Onsager's lower bound for Xe⁴⁷⁺

Xe⁴⁷⁺ (nitrogen-like xenon) has 7 electrons and a fixed nucleus, with H = Σᵢ(−½∇ᵢ² − 54/rᵢ) + W (continuum, nonrelativistic, atomic units), where W sums 1/rᵢⱼ over 21 pairs. Bound its lowest energy E by replacing W with a one-electron potential.

Bounds are rounded outwards (lower ones down, upper ones up). Gaps and percentages come from the printed numbers.

The Hartree–Fock determinant 1s² 2s² 2p³ ⁴S° gives E ≤ −4508.3. Its repulsion, 225.1, is a spherical Hartree energy of 292.1 less X = 67.0 for exchange and self-interaction. Dropping W leaves hydrogenic shells with 2 and 5 electrons, so E ≥ −54²(2/2 + 5/8) = −4738.5.

Smear each electron into a unit cloud ∝ exp(−|x − xᵢ|²/s²). By Newton's theorem two clouds repel by at most 1/rᵢⱼ, and the 7 clouds minus any screening charge σ have positive Coulomb energy, a square that we drop. If σ is a sum of Gaussians with charges q and radii a,

W ≥ Σᵢu(rᵢ) − D,  u(r) = Σq erf(r/√(a² + s²))/r − 1/(√(2π)s),  D = ΣΣqq′/√(π(a² + a′²)).

The electrons are now independent, so E is at least the sum of the 7 lowest levels of −½∇² − 54/r + u, less D. One Gaussian, with q = 6.74, a = 0.079 and s = 0.042, makes u = 6.74 erf(r/√0.008005)/r − 1/(0.042√(2π)) and D = 6.74²/(0.079√(2π)) ≤ 229.41. Sturm counts bound the levels from below, per electron: 1s² −1385.85, 2s² −317.73, 2p³ −311.82, so E ≥ −4342.62 − 229.41 ≥ −4572.1.

Mean radii run from 0.028 to 0.12, so let each electron take, at each r, the allowed s that makes u largest. Each row refits the parameters (the first four rows start from the later ones), and its gap is measured from −4508.3.

Gaussians in σ | total charge | allowed widths | E ≥ | gap | gap/X | seconds
1 | 6.74 | 0.042 | −4572.1 | 63.8 | 0.952 | 0.4
3 | 7 | 0.041 | −4571.0 | 62.7 | 0.936 | 0.2
3 | 7.02 | 0.027, 0.057 | −4562.0 | 53.7 | 0.801 | 0.4
3 | 7.01 | 0.025, 0.042, 0.069 | −4559.7 | 51.4 | 0.767 | 0.3
1 | 6.34 | all | −4562.9 | 54.6 | 0.815 | 0.2
2 | 6.85 | all | −4557.5 | 49.2 | 0.734 | 0.3
3 | 7 | all | −4557.4 | 49.1 | 0.733 | 0.8

Of the first row's gap, more Gaussians alone remove 1.7%, free widths alone 14%, and both 23%.

With the single width 0.041, (q, a) = (1.19, 0.042), (2.43, 0.075), (3.38, 0.11) gives D ≤ 232.42 and, per electron, the lower bounds 1s² −1384.33, 2s² −317.50, 2p³ −311.61, so E ≥ −4338.49 − 232.42 ≥ −4571.0.

The last row's (q, a) = (1.45, 0.027), (2.53, 0.067), (3.02, 0.13) gives D ≤ 250.64 (the unrounded sum of self-energies near 31.1, 38.1, 28.0 and cross terms near 57.3, 37.2, 59.0). At a few radii, with one term for each Gaussian and the smeared electron's self-energy last, adding the terms as rounded:

r | best s | u(r) | screened charge 54 − ru
0.02 | 0.022 | 42 + 39 + 26 − 18 = 89 | 52.2
0.05 | 0.033 | 26.2 + 33.2 + 24.3 − 12.1 = 71.6 | 50.4
0.1 | 0.055 | 14.2 + 22.7 + 20.6 − 7.3 = 50.2 | 49.0
0.2 | 0.11 | 7.2 + 12.3 + 13.6 − 3.6 = 29.5 | 48.1

Its lowest levels, beside those of the bare nucleus:

subshell | electrons | −54²/2n² | level ≥ | running sum
1s | 2 | −1458 | −1373.65 | −2747.30
2s | 2 | −365 | −315.32 | −3377.94
2p | 3 | −365 | −309.59 | −4306.71

So E ≥ −4306.71 − 250.64 ≥ −4557.4, and the gap of 49.1 is 1.1% of the upper bound's size and 22% of the repulsion. Deleting each Gaussian in turn, without refitting, costs 24, 37 and 27.

Evaluating each step in the determinant splits the gap (uncertified):

source | first row | last row
smearing | 36.69 | 24.43
square: clouds about their mean | 25.49 | 24.27
square: that mean minus σ | 1.10 | 0.01
the rest: orbital relaxation, mesh and rounding | 0.52 | 0.39

The hole energy, u minus the potential of σ, stands in for exchange. Per electron:

orbital | ⟨r⟩ | s there | exchange | hole energy | ratio
1s | 0.028 | 0.025 | −17.9 | −26.2 | 1.5
2s | 0.12 | 0.065 | −5.58 | −10.5 | 1.9
2p | 0.098 | 0.054 | −6.70 | −12.1 | 1.8

Summed over the determinant's electrons, hole energies overshoot exchange by 17 and 26 in shells n = 1 and 2. The gap is 16% of the 2p orbital's binding energy, 308.